SU(3) electrons at fillings 1/5, 4/5 and 4/3 of the n = 1 Landau level, between two metal gates

Electrons with three degenerate flavours on the infinite plane are confined to the n = 1 Landau level, with ν particles per flux quantum. Lengths are in magnetic lengths ℓ, and energies in e²/ℓ. Metal planes lie at distance 8 on both sides. The pair potential is v(r) = Σⱼ (−1)ʲ/√(r² + 256j²), summed over all integers j, with transform v̂(k) = 2π tanh(8k)/k. The level's form factor is F = 1 − (1/2)x, with x = k². We bound ε, the least interaction energy per particle less the uniform mean field, over all flavour states, in this projected model.

Bounds are rounded outwards: lower ones and their terms down, and upper ones (the trial states' energies) up. Gaps and percentages come from the printed numbers.

The guiding centres Rⱼ have a structure factor s = ⟨|Σⱼ exp(ik·Rⱼ)|²⟩/N ≥ 0, averaged over angles and without the mean density's peak. Write x = k² and [f] = ∫s f exp(−x/2) dx. A particle has on average aₘ = 2ν − 2(−1)ᵐ + [Lₘ] ≥ 0 partners of relative angular momentum m, with Laguerre's Lₘ(x). Swapping a pair's flavours gives −(−1)ᵐ, so the SU(3) generators' structure factor, also nonnegative, has moments [Lₘ]′ = 16/3 − (4/3)aₘ for even m and −16/3 + (2/3)aₘ for odd m. With U = (1 − (1/2)x)² v̂/(4π), ε = ε₀ + [U]/2, where ε₀ = −½∫U exp(−x/2) dx = −0.427313, rounded down. Since s ≥ 0, any W ≤ U has [W] ≤ [U], and any Y ≥ 0 has [Y] ≥ 0. A certificate is a W whose moment the constraints bound from below. Interval arithmetic proves each inequality for all x > 0.

ν = 1/5.
W = 0.154L₀ + 0.035L₁ + 0.114L₂ + 0.021L₃ = 0.324 − 0.326x + 0.177x²/2 − 0.021x³/6 ≤ U

x | 0.5 | 1 | 1.8 | 4 | 7.6 | 10 | 15
U | 0.3977 | 0.1250 | 0.0037 | 0.2500 | 1.422 | 2.530 | 5.454
W | 0.1827 | 0.0830 | 0.0035 | 0.2120 | 1.422 | 2.414 | 3.534

So [W] = 0.424 − 0.648ν + 0.154a₀ + 0.035a₁ + 0.114a₂ + 0.021a₃, and ε ≥ −0.42732 + 0.14720 = −0.28012.

ν = 4/5.
W = 0.08L₀ + 0.079L₂ + 0.005L₃ = 0.164 − 0.173x + 0.094x²/2 − 0.005x³/6 ≤ U

x | 0.5 | 1 | 2.1 | 4 | 7 | 10 | 18.4
U | 0.3977 | 0.1250 | 0.0009 | 0.2500 | 1.181 | 2.530 | 7.838
W | 0.0891 | 0.0372 | 0.0003 | 0.1707 | 0.9702 | 2.301 | 7.702

So [W] = 0.308 − 0.328ν + 0.08a₀ + 0.079a₂ + 0.005a₃, and ε ≥ −0.42732 + 0.02280 = −0.40452.

ν = 4/3. No short certificate was found that gains much.

Upper bounds come from Hartree–Fock states with full flavours and one partly filled. Uniform occupation f of a flavour gives its particles fε₀.

State | ν = 1/5 | ν = 4/5 | ν = 4/3
uniform occupation | −0.0854 | −0.3418 | −0.3560
stripes | −0.2131 (period 5.4) | −0.3737 (period 5.4) | −0.3860 (period 5)
triangular Wigner crystal | −0.2462 | −0.3820 (of holes) | −0.3889
triangular crystal of 2-particle bubbles | −0.1947 | −0.3691 (of holes) | −0.3880
triangular crystal of 3-particle bubbles | – | – | −0.3801

Optimized lower bounds follow, first from the pair constraints up to a given m, and last with one group of them left out.

Constraints | ν = 1/5 | ν = 4/5 | ν = 4/3 | Time
s ≥ 0 alone | −0.4274 | −0.4274 | −0.4274 | –
m ≤ 1 | −0.4274 | −0.4274 | −0.4274 | 0.03 s
m ≤ 3 | −0.2801 | −0.4041 | −0.4274 | 0.05 s
m ≤ 5 | −0.2677 | −0.4017 | −0.4274 | 0.06 s
m ≤ 7 | −0.2659 | −0.4017 | −0.4274 | 0.08 s
m ≤ 11 | −0.2659 | −0.4015 | −0.4274 | 0.1 s
m ≤ 15 | −0.2658 | −0.4015 | −0.4274 | 0.2 s
m ≤ 19 | −0.2656 | −0.4015 | −0.4274 | 0.3 s
m ≤ 18 without aₘ ≥ 0 | −0.4274 | −0.4274 | −0.4274 | –
m ≤ 19 without the flavour channel | −0.2656 | −0.4015 | −0.4274 | –

With gaps relative to the best trial energy:
At ν = 1/5, −0.2656 ≤ ε ≤ −0.2462 (7.9%); at maximal polarization, the pair constraints of the one partly filled flavour give ε ≥ −0.2654.
At ν = 4/5, −0.4015 ≤ ε ≤ −0.3820 (5.1%); at maximal polarization, the pair constraints of the one partly filled flavour give ε ≥ −0.3869.
At ν = 4/3, −0.4274 ≤ ε ≤ −0.3889 (9.9%); at maximal polarization, the pair constraints of the one partly filled flavour give ε ≥ −0.3985.

The first amplitudes at the relaxations' optima are uncertified, and 0 means under 0.0005. They're left out for ν = 4/3.

m | 0 | 1 | 2 | 3 | 4 | 5 | 6 | 7
pseudopotential Vₘ | 0.524 | 0.331 | 0.367 | 0.232 | 0.182 | 0.151 | 0.130 | 0.114
ν = 1/5: aₘ with pair constraints | 0 | 0 | 0 | 0 | 0 | 0 | 0 | 0
in the best trial state | 0 | 0.01 | 0 | 0.17 | 0 | 0.71 | 0 | 1.38
ν = 4/5: aₘ with pair constraints | 0 | 3.07 | 0 | 0.93 | 4.29 | 0 | 0 | 4.84
in the best trial state | 0 | 3.00 | 0 | 3.04 | 0 | 3.18 | 0 | 3.35